Effective mass along ∇z from the ground state's density, in an orthorhombic lattice with space group Pccm

In the infinite continuum, H = −∇² + (∇²√ρ)/√ρ has ground state √ρ, where

ρ = 1 + 0.1 C₁ − 0.15 C₂ − 0.6 C₃
C₁ = cos x
C₂ = cos y
C₃ = sin x sin y cos z

The coordinates are the phases of the reciprocal basis vectors, in which ∇² = ∂x² + 1.5∂y² + 0.5∂z². For small k along ∇z the lowest band is φ|k|². Bound φ = m/m*, which is also a mean-field condensate's superfluid fraction at this density.

Bounds are rounded outwards (lower ones down, upper ones up). Percentages come from the printed numbers.

For periodic u, the state √ρ exp(iκ(z + u)) has energy κ²J, where J = ⟨ρ|∇(z + u)|²⟩ is a mean over the cell. The best u is exact to order κ², so φ = min J/0.5. Subdividing the cell proves 0.37 ≤ ρ ≤ 1.63, so φ ≥ 0.37. By Cauchy–Schwarz, any conserved current also gives a lower bound. A uniform one gives φ ≥ 1/⟨1/ρ⟩ ≥ 0.93, and straight streamlines (Leggett) the mean of each line's harmonic mean, φ ≥ 0.95. At fixed z, ρ averages to 1, so no u(z) improves on φ ≤ 1.

Any u has a residual r = ∇·ρ∇(z + u), and correcting it would lower J by exactly ⟨r (−∇·ρ∇)⁻¹ r⟩. Replacing ρ there by its extremes puts the minimum between J − R/0.37 and J − R/1.63, where R = ⟨r (−∇²)⁻¹ r⟩. These seven waves are needed, with −∇²f = tf:

wave | t | mean square
f₁ = sin x sin y sin z | 3 | 1/8
f₂ = sin 2z | 2 | 1/2
f₃ = sin 2x sin y sin z | 6 | 1/8
f₄ = cos 2x sin 2z | 6 | 1/4
f₅ = sin x sin 2y sin z | 7.5 | 1/8
f₆ = cos 2y sin 2z | 8 | 1/4
f₇ = cos 2x cos 2y sin 2z | 12 | 1/8

∇z·∇C₁ = 0, ∇z·∇C₂ = 0 and ∇z·∇C₃ = −0.5 f₁. So u = 0 has r = 0.3 f₁ and R = 0.3²×(1/8)/3 ≈ 0.003750, giving 0.9797 ≤ φ ≤ 0.9954. Next vary u in f₁.

−∇·(C₁∇f₁) = 2 f₃
−∇·(C₂∇f₁) = (9/4) f₅
−∇·(C₃∇f₁) = (1/8) f₂ − (3/8) f₄ − (1/2) f₆ + (3/4) f₇

With coefficient c₁, J = 0.5 − 0.075 c₁ + 0.375 c₁². Near its minimum, u = 0.1 f₁ has J ≈ 0.496250 and
r = 0.0075 f₂ − 0.02 f₃ − 0.0225 f₄ + 0.03375 f₅ − 0.03 f₆ + 0.045 f₇.
Then R ≈ 0.000112 (its largest parts being 25% from f₆, 19% from f₇ and 19% from f₄), so 0.99189 ≤ φ ≤ 0.99237. The best u has the symmetry of ∇z·∇ρ, and all such waves up to a cutoff give:

symmetrized waves in u | J/0.5 ≤ | φ ≥ | φ ≤ | width/(1 − φ) | time
3 with t ≤ 3 | 0.99248 | 0.99193 | 0.99236 | 5.6% | 0.9 ms
7 with t ≤ 6 | 0.99242 | 0.99202 | 0.99233 | 4.0% | 0.7 ms
16 with t ≤ 10 | 0.99231 | 0.99217 | 0.99228 | 1.4% | 0.8 ms
36 with t ≤ 17 | 0.9922574 | 0.9922474 | 0.9922551 | 0.099% | 5 ms
80 with t ≤ 27.5 | 0.99225332 | 0.99225257 | 0.99225315 | 0.0075% | 2 ms
179 with t ≤ 46.5 | 0.99225300 | 0.99225296 | 0.99225299 | 0.00039% | 8 ms

So 1.00780749 ≤ m*/m ≤ 1.00780753. Second order in ρ − 1 gives 1 − 0.003750/0.5, which is provably too high, by about 3.2% of 1 − φ. Along ∇x, φ lies in [0.97920, 0.97921], so that direction is heavier. Along ∇y, φ lies in [0.96467, 0.96468], so that direction is heavier.

Changing the modulation gives:

ρ | second order | certified φ
1 + 0.05 C₁ − 0.075 C₂ − 0.3 C₃ | 0.99813 | [0.99811, 0.99812]
1 − 0.15 C₂ − 0.6 C₃ | 0.99250 | [0.99227, 0.99228]
1 + 0.1 C₁ − 0.6 C₃ | 0.99250 | [0.99229, 0.99230]
1 + 0.1 C₁ − 0.15 C₂ | 1 | 1